Ground-state bootstrap of an anharmonic well in a magnetic field

A spinless particle of unit mass and charge moves in ℝ², with ħ = 1, in a uniform field B = 1 across the plane. H = ½(p − A)² + V, with A = ½B(−y, x) and
  V = −0.5(x² + y²) − (x² + y²)² − 0.5x²y² + 0.25(x² + y²)³ − x.
Bound the ground energy E₀ on both sides.

Bounds, including those on V and trial energies, are rounded outwards (lower ones down, upper ones up). Widths, growth factors and percentages come from the printed numbers, and keep two significant digits.

Expanded,
  H = 0.5p_x² + 0.5p_y² − 0.5xp_y + 0.5yp_x + 0.25x⁶ + 0.75x⁴y² + 0.75x²y⁴ + 0.25y⁶ − x⁴ − 2.5x²y² − y⁴ − 0.375x² − 0.375y² − x.
Means are averaged over the symmetry y → −y with complex conjugation. The equations of motion are
  i[H, x] = p_x + 0.5y
  i[H, y] = p_y − 0.5x
  i[H, p_x] = 0.5p_y − 1.5x⁵ − 3x³y² − 1.5xy⁴ + 4x³ + 5xy² + 0.75x + 1
  i[H, p_y] = −0.5p_x − 1.5x⁴y − 3x²y³ − 1.5y⁵ + 5x²y + 4y³ + 0.75y
and stationarity gives
  O = y: ⟨p_y⟩ − 0.5⟨x⟩ = 0
  O = p_x: 0.5⟨p_y⟩ − 1.5⟨x⁵⟩ − 3⟨x³y²⟩ − 1.5⟨xy⁴⟩ + 4⟨x³⟩ + 5⟨xy²⟩ + 0.75⟨x⟩ + 1 = 0
  O = xy: ⟨xp_y⟩ + ⟨yp_x⟩ − 0.5⟨x²⟩ + 0.5⟨y²⟩ = 0
  O = xp_x: ⟨p_x²⟩ + 0.5⟨xp_y⟩ + 0.5⟨yp_x⟩ − 1.5⟨x⁶⟩ − 3⟨x⁴y²⟩ − 1.5⟨x²y⁴⟩ + 4⟨x⁴⟩ + 5⟨x²y²⟩ + 0.75⟨x²⟩ + ⟨x⟩ = 0
  O = yp_y: ⟨p_y²⟩ − 0.5⟨xp_y⟩ − 0.5⟨yp_x⟩ − 1.5⟨x⁴y²⟩ − 3⟨x²y⁴⟩ − 1.5⟨y⁶⟩ + 5⟨x²y²⟩ + 4⟨y⁴⟩ + 0.75⟨y²⟩ = 0
No operator lowers the ground energy, so ⟨O†[H, O]⟩ ≥ 0:
  O = x − iy: −⟨xp_y⟩ + ⟨yp_x⟩ + 0.5⟨x²⟩ + 0.5⟨y²⟩ + 1 ≥ 0
  O = p_x + ip_y: −0.5⟨p_x²⟩ − 0.5⟨p_y²⟩ + 1.5⟨x⁵p_y⟩ − 1.5⟨x⁴yp_x⟩ + 3⟨x³y²p_y⟩ − 3⟨x²y³p_x⟩ + 1.5⟨xy⁴p_y⟩ − 1.5⟨y⁵p_x⟩ − 4⟨x³p_y⟩ + 5⟨x²yp_x⟩ − 5⟨xy²p_y⟩ + 4⟨y³p_x⟩ − 0.75⟨xp_y⟩ + 0.75⟨yp_x⟩ − ⟨p_y⟩ + 4.5⟨x⁴⟩ + 9⟨x²y²⟩ + 4.5⟨y⁴⟩ − 8.5⟨x²⟩ − 8.5⟨y²⟩ − 0.75 ≥ 0
  O = p_x − ip_y: 0.5⟨p_x²⟩ + 0.5⟨p_y²⟩ − 1.5⟨x⁵p_y⟩ + 1.5⟨x⁴yp_x⟩ − 3⟨x³y²p_y⟩ + 3⟨x²y³p_x⟩ − 1.5⟨xy⁴p_y⟩ + 1.5⟨y⁵p_x⟩ + 4⟨x³p_y⟩ − 5⟨x²yp_x⟩ + 5⟨xy²p_y⟩ − 4⟨y³p_x⟩ + 0.75⟨xp_y⟩ − 0.75⟨yp_x⟩ + ⟨p_y⟩ + 4.5⟨x⁴⟩ + 9⟨x²y²⟩ + 4.5⟨y⁴⟩ − 8.5⟨x²⟩ − 8.5⟨y²⟩ − 0.75 ≥ 0
  O = p_x − ix: −⟨p_x²⟩ + 0.5⟨xp_y⟩ − 0.5⟨yp_x⟩ − 1.5⟨x⁶⟩ − 3⟨x⁴y²⟩ − 1.5⟨x²y⁴⟩ + 7.75⟨x⁴⟩ + 9.5⟨x²y²⟩ + 0.75⟨y⁴⟩ − 5.25⟨x²⟩ − 2.5⟨y²⟩ + ⟨x⟩ + 0.125 ≥ 0
  O = p_y − iy: −⟨p_y²⟩ + 0.5⟨xp_y⟩ − 0.5⟨yp_x⟩ − 1.5⟨x⁴y²⟩ − 3⟨x²y⁴⟩ − 1.5⟨y⁶⟩ + 0.75⟨x⁴⟩ + 9.5⟨x²y²⟩ + 7.75⟨y⁴⟩ − 2.5⟨x²⟩ − 5.25⟨y²⟩ + 0.125 ≥ 0
Products of x and p are Weyl-ordered.

The lowest Landau level and V ≥ −6.271, which a sum of squares proves, give E₀ ≥ −5.771.

By themselves, squares O†O with O above weight 3 add nothing, since their leading terms can't cancel. They count in the rows that impose both ⟨O†O⟩ ≥ 0 and ⟨O†[H, O]⟩ ≥ 0. The weights are 1 for x and y and 3 for each momentum. The table has the least and greatest ⟨H⟩ that the constraints allow, for all O up to a weight, from exactly checked semidefinite duals. The width between them is relative to E₀ − min V ≈ 3.22.

constraints | free moments | lower | upper | width | seconds
squares only | 27 | −3.22 | none | — | 0.02
both, weight 3 | 27 | −3.22 | 0.35 | 1.1 | 0.07
both, weight 4 | 48 | −3.079 | −1.19 | 0.59 | 0.2
both, weight 5 | 76 | −3.0592 | −2.68 | 0.12 | 1
both, weight 6 | 106 | −3.055784 | −3.039 | 0.0052 | 4
both, weight 7 | 148 | −3.0557121 | −3.055660 | 1.6×10⁻⁵ | 15
both, weight 8 | 202 | −3.05571104 | −3.05571037 | 2.1×10⁻⁷ | 58

A trial state with 46 oscillator states a mode gives E₀ ≤ −3.05571101. With constraints left out at weight 6, each bound's distance from the opposite end of the best interval, [−3.05571104, −3.05571101], grows by the factor in brackets:

restriction | lower | upper
momenta appear in no product | −3.085 (×400) | −0.22 (×170)
no product of two momenta | −3.05589 (×2.5) | −2.957 (×5.9)
no O above weight 3 mixes variables | −3.071 (×210) | −0.83 (×130)
⟨O†[H, O]⟩ ≥ 0 only to weight 5, stationarity kept | −3.055792 (×1.1) | −3.029 (×1.6)
⟨O†O⟩ only to weight 5 | −3.0568 (×15) | −2.85 (×12)

With ⟨H⟩ at most the trial state's energy, the constraints bound other means, beside uncertified values.

mean of | certified at weight 6 | an optimum with squares only
L = xp_y − yp_x | [1.10412, 1.10493] | 1.17
x² + y² | [2.65172, 2.65220] | 2.71
x | [1.31327, 1.31393] | 1.22
x² − y² | [1.1427, 1.1455] | 0.83
(x² + y²)² | [8.1083, 8.1105] | 8.46

The trial states (x + iy)ᵐ exp(−(x² + y²)/4v) have energies
  m = 0: 0.25/v − 0.75v − 8.5v² + 12v³ ≤ −0.532 at v = 0.55
  m = 1: 0.5/v − 0.5 − 1.5v − 25.5v² + 48v³ ≤ −0.881 at v = 0.42
  m = 2: 0.75/v − 1 − 2.25v − 51v² + 120v³ ≤ −0.747 at v = 0.35
At B = 0, weight 6 and a trial state put the ground energy in [−3.113028, −3.112946], so the diamagnetic shift is in [0.0572349, 0.0573170]. Keeping the zero-field state adds B²⟨x² + y²⟩/8 ≈ 0.330, which is 480% above the shift's upper bound. In other fields, at weight 6:

B | E₀ | ⟨xp_y − yp_x⟩
0.5 | [−3.099, −3.081] | [0.5404, 0.5469]
1.5 | [−2.989, −2.967] | [1.6824, 1.6916]
2 | [−2.901, −2.868] | [2.285, 2.301]